The mixture A₄B₃C in a one-dimensional trap, with contact forces

Four bosons A of mass 2, three bosons B of mass 3 and one particle C of mass 1 move in ℝ, each with p²/2m + ½mx² (ħ = ω = 1). A pair at distance r has V = 0.25δ(r) for AA, V = 0.5δ(r) for AB, V = −0.25δ(r) for AC, V = −0.5δ(r) for BB and V = 0.5δ(r) for BC. E is the ground-state energy.

Bounds, including those on the pairs' levels, are rounded outwards (lower ones down, upper ones up). The gap and percentages come from the printed numbers.

The total mass is 8 + 9 + 1 = 18. Post's identity makes H − 1/2 a sum of pair terms ½wp² + ½kr² + V, with k = mm′/18 and w = (m + m′)²/(18mm′). For gδ(r) the lowest level is η√(wk), where 2Γ(¾ − η/2)/Γ(¼ − η/2) = −γ and γ = g/(w³k)^¼.
pair | number | k | w | √(wk) | γ | η | level ≥
AA | 6 | 2/9 | 2/9 | 0.2222 | 1.125 | 0.9242 | 0.2053
AB | 12 | 1/3 | 25/108 | 0.2778 | 1.972 | 1.0800 | 0.3000
AC | 4 | 1/9 | 1/4 | 0.166667 | −1.2247449 | −0.626989 | −0.1045
BB | 3 | 1/2 | 2/9 | 0.3333 | −1.8371 | −1.6208 | −0.5403
BC | 3 | 1/6 | 8/27 | 0.2222 | 1.949 | 1.0768 | 0.2392
So E ≥ 0.5 + 6 × 0.2053 + 12 × 0.3000 − 4 × 0.1045 − 3 × 0.5403 + 3 × 0.2392 = 4.0105.

The internal kinetic energy of A₄ and B₃ can be reshared, since any normalized mix of pᵢ − P/N, pⱼ − P′/N′ and two species' relative momentum is conjugate to r, with P and P′ their total momenta. A share s from N bosons of total mass M gives like pairs w = 4s/M, and n unlike pairs √w = Σ√(s(N − 1)²/Mn) + √((M + M′)²/18MM′n). A gives 0.296 (was 4/9) to AA, 0.522 (was 1/2) to AB and 0.182 (was 1/18) to AC; B gives 0.122 (was 4/9) to AB, 0.864 (was 1/2) to BB and 0.014 (was 1/18) to BC (60 ms to optimize).
pair | w, rounded down | √(wk) | γ | η | level ≥
AA | 0.296 × 1/2 ≥ 0.14800 | 0.1814 | 1.526 | 1.0087 | 0.1829
AB | [√(0.522 × 3/32) + √(0.122 × 1/27) + √(289/15552)]² ≥ 0.18041 | 0.2452 | 2.377 | 1.1302 | 0.2771
AC | [√(0.182 × 9/32) + √(9/64)]² ≥ 0.36149 | 0.2004 | −0.9288 | −0.2606 | −0.0523
BB | 0.864 × 4/9 ≥ 0.38400 | 0.4382 | −1.2189 | −0.6191 | −0.2713
BC | [√(0.014 × 4/27) + √(50/243)]² ≥ 0.24915 | 0.2038 | 2.219 | 1.1120 | 0.2266
Now E ≥ 0.5 + 6 × 0.1829 + 12 × 0.2771 − 4 × 0.0523 − 3 × 0.2713 + 3 × 0.2266 = 4.5793.

From above take exp(−½Σar²), with a = 0.17 for AA, 0.1 for AB, 0.21 for AC, 1.5 for BB and 0.012 for BC. A pair has ⟨r²⟩ = (1/2)R and ⟨δ⟩ = 1/√(πR), where R is its resistance in a network of conductances a. Modes within A have stiffness 4 × 0.17 + 3 × 0.1 + 1 × 0.21 = 1.19 and within B have stiffness 4 × 0.1 + 3 × 1.5 + 1 × 0.012 = 4.912. Energies are rounded up.
pair | R | (1/4)a(1/m + 1/m′) | (1/4)kR | ⟨V⟩ | all such pairs
AA | 2/1.19 ≈ 1.681 | 0.0425 | 0.0934 | 0.1088 | 1.4682
AB | (3/4)/1.19 + (2/3)/4.912 + 1/1.235 ≈ 1.576 | 0.0209 | 0.1314 | 0.2248 | 4.5252
AC | (3/4)/1.19 + 1/0.8750 ≈ 1.773 | 0.0788 | 0.0493 | −0.1059 | 0.0888
BB | 2/4.912 ≈ 0.4072 | 0.2500 | 0.0509 | −0.4420 | −0.4233
BC | (2/3)/4.912 + 1/0.5301 ≈ 2.022 | 0.0040 | 0.0843 | 0.1984 | 0.8601
With the centre of mass, E ≤ 7.0190.

So 4.5793 ≤ E ≤ 7.0190. The gap 2.4397 is 43% of the trial state's Σ|⟨V⟩| = 5.70, and resharing closed 19% of Post's. Gaussians of the unrounded widths overshoot the reshared levels by totals of 0.2479 for AA, 1.2926 for AB, 0.1867 for AC, 0.3479 for BB and 0.2607 for BC, leaving 0.1039 for the trial state's extra kinetic energy and rounding. Repulsion wins, as E is above the free 4.

Changing only AB gives:
V for AB | A's share to AB | Post | reshared | upper
−0.5δ(r) | 0.873 | −5.873 | −4.653 | −0.772
0.25δ(r) | 0.417 | 3.373 | 4.042 | 5.556
δ(r) | 0.618 | 4.576 | 5.072 | 9.471